Which empty orbitals to use in a restricted T2′ condition: arsine with its As–H2, As–H3 and As–H4 bonds stretched to 2.40 Å, in cc-pVDZ

Arsine (AsH₃, SMILES [AsH3]), with its As–H2, As–H3 and As–H4 bonds stretched from 1.50 to 2.40 Å. Its nuclei are fixed at these points, in Å:
As 0 0.117 0
H2 −0.973 −1.286 −1.686
H3 1.947 −1.286 0
H4 −0.973 −1.286 1.686
We keep 8 electrons in 28 localized RHF/cc-pVDZ orbitals, and freeze 28 core electrons. Filled in Hartree–Fock: 1 = s(As), 2 = σ(As–H2), 3 = σ(As–H3), 4 = σ(As–H4). Empty: 5 = σ*(As–H2), 6 = σ*(As–H3), 7 = σ*(As–H4). Outer (empty, and beyond the valence shells): 8–16 = s, px, py, pz, dxy, dyz, dz², dxz, dx²−y² on As; 17–20 = s, px, py, pz on H2; 21–24 = s, px, py, pz on H3; 25–28 = s, px, py, pz on H4.

H is the Hamiltonian in these orbitals, defined by its integrals rounded to doubles, and E₀ is its lowest singlet energy, in this finite basis and not the continuum. Energies are in millihartree, measured from the Hartree–Fock energy, rounded to −2235.59746 hartree. Hartree–Fock means the solution that our iterations reach, which need not be the lowest. Bounds are proved, rounding errors included, and other numbers are only computed. The bounds are rounded outwards, and the windows between them come from the printed numbers. A solve can stop short of its optimum, usually by under 0.1 millihartree, so two solves of the same program can differ slightly.

A lower bound L comes from a semidefinite program that writes H − L as a sum of squares, plus terms that vanish at this electron number and spin. The P, Q and G conditions supply the squares O†O in which O is a sum of terms a_p a_q (P), of terms a†_p a†_q (Q), or of terms a†_p a_q and a constant (G). The T2′ condition supplies (C + u)†(C + u) + (C + v)(C + v)†, whose three-body parts cancel. Here C is a sum of cubic terms a†_p a_q a_r, and u and v are sums of single annihilators. We use the doublet part of T2′, in which C has spin ½ and is a sum of terms E_pq a_r, where E_pq = a†_p↑ a_q↑ + a†_p↓ a_q↓. The dual program minimizes the energy over one- and two-electron density matrices that give the vanishing terms a zero mean and no allowed square a negative one. No real state need have these relaxed density matrices. A square's mean is a quadratic form in its coefficients, so each condition says that this form's matrix has no negative eigenvalue. To write it, we normal-order the terms with respect to Hartree–Fock, and count distinct products of spin-orbital operators as orthonormal.

An upper bound comes from a trial state, for which we try two or more choices of orbitals and starting point, suggested by a rough solve with T2′, and keep the most promising. Apart from the bound, we compute the state's second-order perturbation correction, from a random sample of its terms if there are too many to sum.

A selected-CI trial state of about 1 million determinants in localized orbitals gives E₀ ≤ −235.7, and second-order perturbation theory would lower its energy by 0.24. P, Q and G give E₀ ≥ −274.2, so the window between the bounds is 38.5 wide.

The whole T2′ matrix has rows for 28³ = 21952 index triples pqr. To keep it small, we allow only the triples with all three indices among the 4 occupied orbitals and k of the 24 empty ones, with any u and v. Rotating the empty orbitals among themselves changes neither E₀ nor the bound from P, Q and G, but it does change this restricted bound. So we compare several ways to choose and order them. For each we list the first few by their main components, with their Fock energies and their occupations in the trial state, which has 0.792 electrons in all the empty orbitals. Then for each k we give the share of those electrons that the k orbitals hold, from their unrounded occupations, and the lowest and fifth-lowest eigenvalues of the restricted matrix at the relaxed density matrices of P, Q and G. These are in thousandths. A negative eigenvalue is a violation, and any above −0.05 is shown as 0.

Canonical orbitals diagonalize the spin-averaged Fock matrix, lowest first.
number | main components | Fock energy | occupation
1 | 0.79 σ*(As–H3) − 0.40 σ*(As–H4) − 0.40 σ*(As–H2) | −3 | 0.230
2 | 0.69 σ*(As–H2) − 0.69 σ*(As–H4) | −3 | 0.230
3 | 0.56 σ*(As–H4) + 0.56 σ*(As–H2) + 0.55 σ*(As–H3) | 3 | 0.214
4 | 0.78 outer s(As) + 0.60 outer py(As) | 469 | 0.012
5 | 0.87 outer pz(As) + 0.36 outer dyz(As) + 0.30 outer dxz(As) | 548 | 0.009
6 | 0.87 outer px(As) + 0.36 outer dxy(As) + 0.26 outer dz²(As) | 548 | 0.009
7 | 0.42 outer s(As) − 0.39 outer s(H2) − 0.39 outer s(H4) | 614 | 0.009
8 | 0.69 outer dz²(As) − 0.60 outer dxy(As) − 0.40 outer dx²−y²(As) | 617 | 0.009
Restricted to the first k of these:
k | triples | share of the electrons | lowest eigenvalue | fifth | E₀ ≥ | gain
4 | 512 | 87% | −30.3 | −21.2 | −271.6 | 2.6
8 | 1728 | 91% | −34.4 | −24.4 | −265.8 | 8.4
11 | 3375 | 94% | −38.7 | −28.1 | −253.1 | 21.1
16 | 8000 | 100% | −43.3 | −33.2 | −241.0 | 33.2
19 | 12167 | 100% | −43.4 | −33.3 | −240.3 | 33.9

Bare-core orbitals diagonalize the one-electron Hamiltonian in the field of just the nuclei and any frozen core, lowest first.
number | main components | Fock energy | occupation
1 | 0.52 σ*(As–H3) + 0.52 σ*(As–H4) + 0.52 σ*(As–H2) | 155 | 0.190
2 | 0.64 σ*(As–H2) − 0.64 σ*(As–H4) + 0.39 outer pz(As) | 130 | 0.208
3 | 0.74 σ*(As–H3) − 0.39 outer px(As) − 0.37 σ*(As–H4) | 130 | 0.208
4 | 0.82 outer dxz(As) − 0.57 outer dyz(As) | 617 | 0.009
5 | 0.74 outer dz²(As) − 0.56 outer dxy(As) − 0.35 outer dx²−y²(As) | 617 | 0.009
6 | 0.88 outer dx²−y²(As) + 0.44 outer dz²(As) | 617 | 0.010
7 | 0.81 outer dxy(As) + 0.47 outer dz²(As) − 0.27 outer dx²−y²(As) | 627 | 0.011
8 | 0.81 outer dyz(As) + 0.54 outer dxz(As) | 627 | 0.011
Restricted to the first k of these:
k | triples | share of the electrons | lowest eigenvalue | fifth | E₀ ≥ | gain
4 | 512 | 78% | −20.4 | −14.2 | −271.3 | 2.9
8 | 1728 | 83% | −33.1 | −19.2 | −254.2 | 20.0
11 | 3375 | 94% | −39.9 | −28.9 | −246.2 | 28.0
16 | 8000 | 99% | −43.2 | −32.9 | −240.9 | 33.3
19 | 12167 | 100% | −43.4 | −33.1 | −240.2 | 34.0

MP2 natural orbitals diagonalize the density matrix of MP2's double excitations, most occupied first.
number | main components | Fock energy | occupation
1 | 0.81 σ*(As–H3) − 0.40 σ*(As–H2) − 0.40 σ*(As–H4) | 39 | 0.239
2 | 0.70 σ*(As–H4) − 0.70 σ*(As–H2) | 39 | 0.239
3 | 0.57 σ*(As–H4) + 0.57 σ*(As–H2) + 0.57 σ*(As–H3) | 60 | 0.228
4 | 0.65 outer dx²−y²(As) + 0.44 outer py(As) + 0.37 outer s(As) | 576 | 0.010
5 | 0.73 outer dz²(As) − 0.44 outer dxy(As) − 0.42 outer dx²−y²(As) | 619 | 0.009
6 | 0.84 outer dxz(As) − 0.44 outer dyz(As) | 619 | 0.009
7 | 0.86 outer dyz(As) + 0.40 outer dxz(As) | 627 | 0.011
8 | 0.86 outer dxy(As) + 0.35 outer dz²(As) | 626 | 0.011
Restricted to the first k of these:
k | triples | share of the electrons | lowest eigenvalue | fifth | E₀ ≥ | gain
4 | 512 | 90% | −34.1 | −24.7 | −269.7 | 4.5
8 | 1728 | 95% | −40.0 | −29.4 | −256.3 | 17.9
11 | 3375 | 98% | −41.5 | −31.3 | −248.2 | 26.0
16 | 8000 | 99% | −43.0 | −32.9 | −241.3 | 32.9
19 | 12167 | 100% | −43.1 | −33.1 | −240.4 | 33.8

Relaxed natural orbitals diagonalize the relaxed density matrix of P, Q and G, most occupied first.
number | main components | Fock energy | occupation
1 | 0.82 σ*(As–H3) − 0.42 σ*(As–H4) − 0.39 σ*(As–H2) | 23 | 0.241
2 | 0.71 σ*(As–H2) − 0.70 σ*(As–H4) | 23 | 0.241
3 | 0.58 σ*(As–H4) + 0.58 σ*(As–H2) + 0.57 σ*(As–H3) | 41 | 0.231
4 | 0.61 outer dz²(As) + 0.61 outer dxy(As) − 0.35 outer dx²−y²(As) | 650 | 0.012
5 | 0.70 outer dxz(As) + 0.60 outer dyz(As) | 650 | 0.012
6 | 0.85 outer dx²−y²(As) + 0.49 outer dz²(As) | 615 | 0.009
7 | 0.72 outer dxy(As) − 0.56 outer dz²(As) + 0.33 outer dx²−y²(As) | 621 | 0.009
8 | 0.72 outer dyz(As) − 0.65 outer dxz(As) | 621 | 0.009
Restricted to the first k of these:
k | triples | share of the electrons | lowest eigenvalue | fifth | E₀ ≥ | gain
4 | 512 | 91% | −36.8 | −25.8 | −269.4 | 4.8
8 | 1728 | 96% | −41.4 | −30.7 | −254.5 | 19.7
11 | 3375 | 98% | −42.6 | −32.1 | −247.3 | 26.9
16 | 8000 | 100% | −43.4 | −33.2 | −240.7 | 33.5
19 | 12167 | 100% | −43.4 | −33.3 | −240.0 | 34.2

Excess orbitals diagonalize the relaxed density matrix of P, Q and G minus the trial state's, largest first.
number | main components | Fock energy | occupation
1 | 0.79 σ*(As–H3) − 0.44 σ*(As–H4) − 0.35 σ*(As–H2) | 20 | 0.233
2 | 0.71 σ*(As–H2) − 0.66 σ*(As–H4) | 20 | 0.233
3 | 0.56 σ*(As–H4) + 0.56 σ*(As–H3) + 0.56 σ*(As–H2) | 26 | 0.223
4 | 0.82 outer dxz(As) − 0.56 outer dyz(As) | 617 | 0.009
5 | 0.71 outer dz²(As) − 0.56 outer dxy(As) − 0.40 outer dx²−y²(As) | 617 | 0.009
6 | 0.86 outer dx²−y²(As) + 0.49 outer dz²(As) | 618 | 0.009
7 | 0.60 outer dxy(As) + 0.46 outer dyz(As) + 0.35 outer dz²(As) | 599 | 0.011
8 | 0.60 outer dyz(As) − 0.46 outer dxy(As) + 0.40 outer dxz(As) | 599 | 0.011
Restricted to the first k of these:
k | triples | share of the electrons | lowest eigenvalue | fifth | E₀ ≥ | gain
4 | 512 | 88% | −32.7 | −23.2 | −269.5 | 4.7
8 | 1728 | 93% | −38.1 | −27.9 | −254.2 | 20.0
11 | 3375 | 95% | −40.1 | −29.5 | −247.5 | 26.7
16 | 8000 | 97% | −41.5 | −30.7 | −243.1 | 31.1
19 | 12167 | 97% | −41.6 | −30.8 | −242.5 | 31.7

All triples give E₀ ≥ −238.4, a window of 2.7, which is a gain of 35.8. As shares of that gain:
k | share of the triples | best orbitals | worst
4 | 2.3% | relaxed natural, 13% | canonical, 7.3%
8 | 7.9% | bare-core and excess, 56% | canonical, 23%
11 | 15% | bare-core, 78% | canonical, 59%
16 | 36% | relaxed natural, 94% | excess, 87%
19 | 55% | relaxed natural, 96% | excess, 89%